Building Bazley's bound for ¹Σ⁺, ³Σ⁺ and ³Π in BeLiH⁶⁺ (line with spacings R and 2R, R = 1 bohr)

Two electrons move in the continuum around fixed nuclei: Li, H and Be lie on a line in that order, with spacings R and 2R, where R = 1. In atomic units Ĥ = h₁ + h₂ + 1/r₁₂, with h = −∇²/2 − 3/r_Li − 1/r_H − 4/r_Be. Energies omit the nuclear repulsion, 3/1 + 4/2 + 12/3 = 9. The point group is C∞v, of whose rotations about the z axis only multiples of 45° are used to sort the states. In each of the sectors ¹Σ⁺ (totally symmetric), ³Σ⁺ and ³Π (transforming like x), the levels are E₀ ≤ E₁ ≤ …, with each multiplet counted once. Which configurations carry the lower bound on E₀?

Bounds are rounded outwards (lower ones down, upper ones up), and M's diagonal is rounded up with a margin. Gaps and percentages come from the printed numbers.

The states of h below −1.52 are counted by the eigenvalues above 1 of its Birman–Schwinger kernel. Expanding that in 1950 Sturmians, with a bound on the rest, shows that eigenvalue number 28 is at most 0.982, so there are only 27: 11×σ + 5×π + 2×δ + φ. Gaussian orbitals |i⟩ approximate those, and 5×σ + 2×π more, marked °, allow for correlation. Bounds on their residuals prove h ≥ Σ eᵢ|i⟩⟨i| − 1.52(1 − P), where P projects on all 36. These are the main ones used below, with their radius about the centre of charge, their mean inverse distance from each kind of centre (which shows where they sit) and their e:

orbital | √⟨r²⟩ | ⟨1/r_Li⟩ | ⟨1/r_H⟩ | ⟨1/r_Be⟩ | e
1σ | 1.43 | 0.33 | 0.50 | 4.00 | −9.511
2σ | 1.64 | 2.94 | 1.10 | 0.35 | −6.901
3σ | 1.14 | 0.84 | 1.30 | 0.70 | −4.414
1π | 1.69 | 0.42 | 0.58 | 0.89 | −3.527
4σ | 1.5 | 0.76 | 1.02 | 0.88 | −3.250
5σ | 2.3 | 0.29 | 0.39 | 1.04 | −3.175
2π | 1.9 | 0.77 | 0.72 | 0.53 | −3.114
6σ | 2.5 | 0.81 | 0.58 | 0.35 | −2.717
3π | 2.2 | 0.57 | 0.55 | 0.53 | −2.248
4π | 3.0 | 0.33 | 0.40 | 0.44 | −1.983
8σ | 3.4 | 0.34 | 0.43 | 0.44 | −1.762
7π° | 2.1 | 0.52 | 0.52 | 1.56 | −0.963
14σ° | 2.0 | 1.15 | 0.91 | 1.87 | −0.316
15σ° | 2.3 | 0.82 | 0.59 | 1.93 | −0.161
16σ° | 2.2 | 2.20 | 0.67 | 1.73 | 0.078

Without repulsion a configuration has its bare energy, the sum of its e. A state with an electron outside P is only known to lie above −9.511 − 1.52 = −11.031, a ceiling on every bound from these orbitals. Bazley's projection restores part of the repulsion: by Cauchy–Schwarz, 1/r₁₂ is at least the operator that is (Q r₁₂ Q)⁻¹ on a set Q of configurations and 0 elsewhere, so that replacement lowers every level. A bound is set either by an eigenvalue of the matrix inside Q or by something left outside. Q starts from the lowest configuration. Each later step adds the lowest one outside if that holds the bound down, and otherwise the one that gains most at that step. The first few give a certificate: with their bare energies D on a diagonal and a rounded matrix M ≥ Q r₁₂ Q, completing squares in D + M⁻¹ − x leaves as many negative ones as there are eigenvalues below x. That is done with the exact M⁻¹ and shown rounded, without terms under 0.0005, and rounding M and x can leave it a little below the table's row for the same configurations. The conclusions use each table's last row, and not these short certificates.

¹Σ⁺ has 16·17/2 (σ⊗σ) + 7·8/2 (π⊗π) + 2·3/2 (δ⊗δ) + 1·2/2 (φ⊗φ) = 168 configurations. From above, 128 correlated Gaussians give −16.6656, which leaves 2.3564 to recover from bare (1σ)².

added to Q | its bare energy | bound set by | E₀ ≥ | recovered
(1σ)² | −9.511 − 9.511 = −19.022 | Q's matrix | −17.195 | 77.5%
1σ 5σ | −9.511 − 3.175 = −12.686 | Q's matrix | −17.168 | 78.7%
1σ 15σ° | −9.511 − 0.161 = −9.672 | Q's matrix | −17.154 | 79.3%
1σ 4σ | −9.511 − 3.250 = −12.761 | Q's matrix | −17.139 | 79.9%
1σ 16σ° | −9.511 + 0.078 = −9.433 | Q's matrix | −17.123 | 80.6%
1σ 14σ° | −9.511 − 0.316 = −9.827 | Q's matrix | −17.098 | 81.6%
1σ 8σ | −9.511 − 1.762 = −11.273 | Q's matrix | −17.074 | 82.7%
all 168 |  | Q's matrix | −16.901 | 90.0%

For the first three, with x = −17.16:

rows of M | rows of M⁻¹, to four decimals | diagonal of D + M⁻¹ − x
0.549  −0.111  −0.069 | 1.8693  0.1701  0.1070 | 0.0073
−0.111  1.357  −0.218 | 0.1701  0.7694  0.1156 | 5.2434
−0.069  −0.218  1.552 | 0.1070  0.1156  0.6653 | 8.1533

The quadratic form is about 8.153(v₃ + 0.013v₁ + 0.014v₂)² + 5.242(v₂ + 0.032v₁)² + 0.0005v₁². Outside Q nothing is below 1σ 2σ at −16.412, so E₀ ≥ −17.16, against the table's −17.154.

³Σ⁺ has 16·15/2 (σ⊗σ) + 7·6/2 (π⊗π) + 2·1/2 (δ⊗δ) = 142 configurations. From above, 256 correlated Gaussians give −16.0486, which leaves 0.3634 to recover from bare 1σ 2σ.

added to Q | its bare energy | bound set by | E₀ ≥ | recovered
1σ 2σ | −9.511 − 6.901 = −16.412 | Q's matrix | −16.074 | 93.0%
1σ 3σ | −9.511 − 4.414 = −13.925 | Q's matrix | −16.072 | 93.6%
1σ 4σ | −9.511 − 3.250 = −12.761 | Q's matrix | −16.071 | 93.8%
2σ 5σ | −6.901 − 3.175 = −10.076 | Q's matrix | −16.070 | 94.1%
2σ 4σ | −6.901 − 3.250 = −10.151 | Q's matrix | −16.069 | 94.4%
2σ 15σ° | −6.901 − 0.161 = −7.062 | Q's matrix | −16.069 | 94.4%
1σ 6σ | −9.511 − 2.717 = −12.228 | Q's matrix | −16.069 | 94.4%
all 142 |  | Q's matrix | −16.067 | 94.9%

For the first three, with x = −16.071:

rows of M | rows of M⁻¹, to four decimals | diagonal of D + M⁻¹ − x
2.958  −0.237  0.182 | 0.3425  0.0375  −0.0233 | 0.0015
−0.237  1.851  −0.507 | 0.0375  0.5879  0.1565 | 2.7339
0.182  −0.507  1.861 | −0.0233  0.1565  0.5823 | 3.8923

The quadratic form is about 3.892(v₃ − 0.006v₁ + 0.040v₂)² + 2.728(v₂ + 0.014v₁)² + 0.0008v₁². Outside Q nothing is below 1σ 5σ at −12.686, so E₀ ≥ −16.071.

³Π has 16·7 (σ⊗π) + 7·2 (π⊗δ) + 2·1 (δ⊗φ) = 128 configurations. From above, 256 correlated Gaussians give −12.4030, which leaves 0.6350 to recover from bare 1σ 1π.

added to Q | its bare energy | bound set by | E₀ ≥ | recovered
1σ 1π | −9.511 − 3.527 = −13.038 | 1σ 2π | −12.625 | 65.0%
1σ 2π | −9.511 − 3.114 = −12.625 | Q's matrix | −12.438 | 94.5%
1σ 4π | −9.511 − 1.983 = −11.494 | Q's matrix | −12.431 | 95.6%
1σ 7π° | −9.511 − 0.963 = −10.474 | Q's matrix | −12.428 | 96.1%
1π 5σ | −3.527 − 3.175 = −6.702 | Q's matrix | −12.426 | 96.4%
4σ 2π | −3.250 − 3.114 = −6.364 | Q's matrix | −12.426 | 96.4%
3σ 2π | −4.414 − 3.114 = −7.528 | Q's matrix | −12.425 | 96.5%
all 128 |  | Q's matrix | −12.418 | 97.6%

For the first three, with x = −12.431:

rows of M | rows of M⁻¹, to four decimals | diagonal of D + M⁻¹ − x
1.551  −0.562  −0.311 | 0.7147  0.1536  0.0714 | 0.1077
−0.562  2.569  0.099 | 0.1536  0.4228  0.0020 | 0.2288
−0.311  0.099  2.900 | 0.0714  0.0020  0.3524 | 1.2894

The quadratic form is about 1.289(v₃ + 0.055v₁ + 0.002v₂)² + 0.229(v₂ + 0.671v₁)² + 0.0008v₁². Outside Q nothing is below 1σ 3π at −11.759, so E₀ ≥ −12.431. Ignoring everything outside Q, 1σ 1π alone, with its own ⟨r₁₂⟩, would give the false −13.038 + 1/1.550 ≈ −12.393. Using only M's diagonal would give −12.393, which is 0.0100 above the upper bound.

Taking out of the full Q every configuration with an orbital of one symmetry lowers the bounds by:

orbitals | ¹Σ⁺ | ³Σ⁺ | ³Π
σ | 2.121 (to bare (1σ)²) | 0.345 (to bare 1σ 2σ) | 0.620 (to bare 1σ 1π)
π | 0.044 | under 0.001 | 0.620 (to bare 1σ 1π)
δ | under 0.001 | under 0.001 | 0.001
φ | under 0.001 | unused | under 0.001

The full bounds took 30 s. In the vector that attains each (uncertified), the slack comes from the projected repulsion and from replacing h by e. Those two parts reach from the unrounded bound up to that vector's own true energy, and so need not add up to the gap to the Gaussians' upper bound. That gap is also given relative to the ionization energy (the ion's ground energy, from a separate trial function, less this level's upper bound: −9.503 + 16.665 = 7.162 for ¹Σ⁺, −9.503 + 16.048 = 6.545 for ³Σ⁺, −9.503 + 12.403 = 2.900 for ³Π).

sector | leading weights | true − projected repulsion | ⟨h₁ + h₂⟩ − bare | gap
¹Σ⁺ | (1σ)² 0.989, 1σ 5σ 0.0024, 1σ 4σ 0.0020 | 2.2710 − 2.0410 = 0.2300 | 0.0281 | 0.2354 (3.3%)
³Σ⁺ | 1σ 2σ 0.999, 1σ 3σ 0.00021 | under 0.0002 | 0.0181 | 0.0184 (0.28%)
³Π | 1σ 1π 0.643, 1σ 2π 0.352, 1σ 4π 0.0027 | 0.4747 − 0.4677 = 0.0070 | 0.0103 | 0.0150 (0.52%)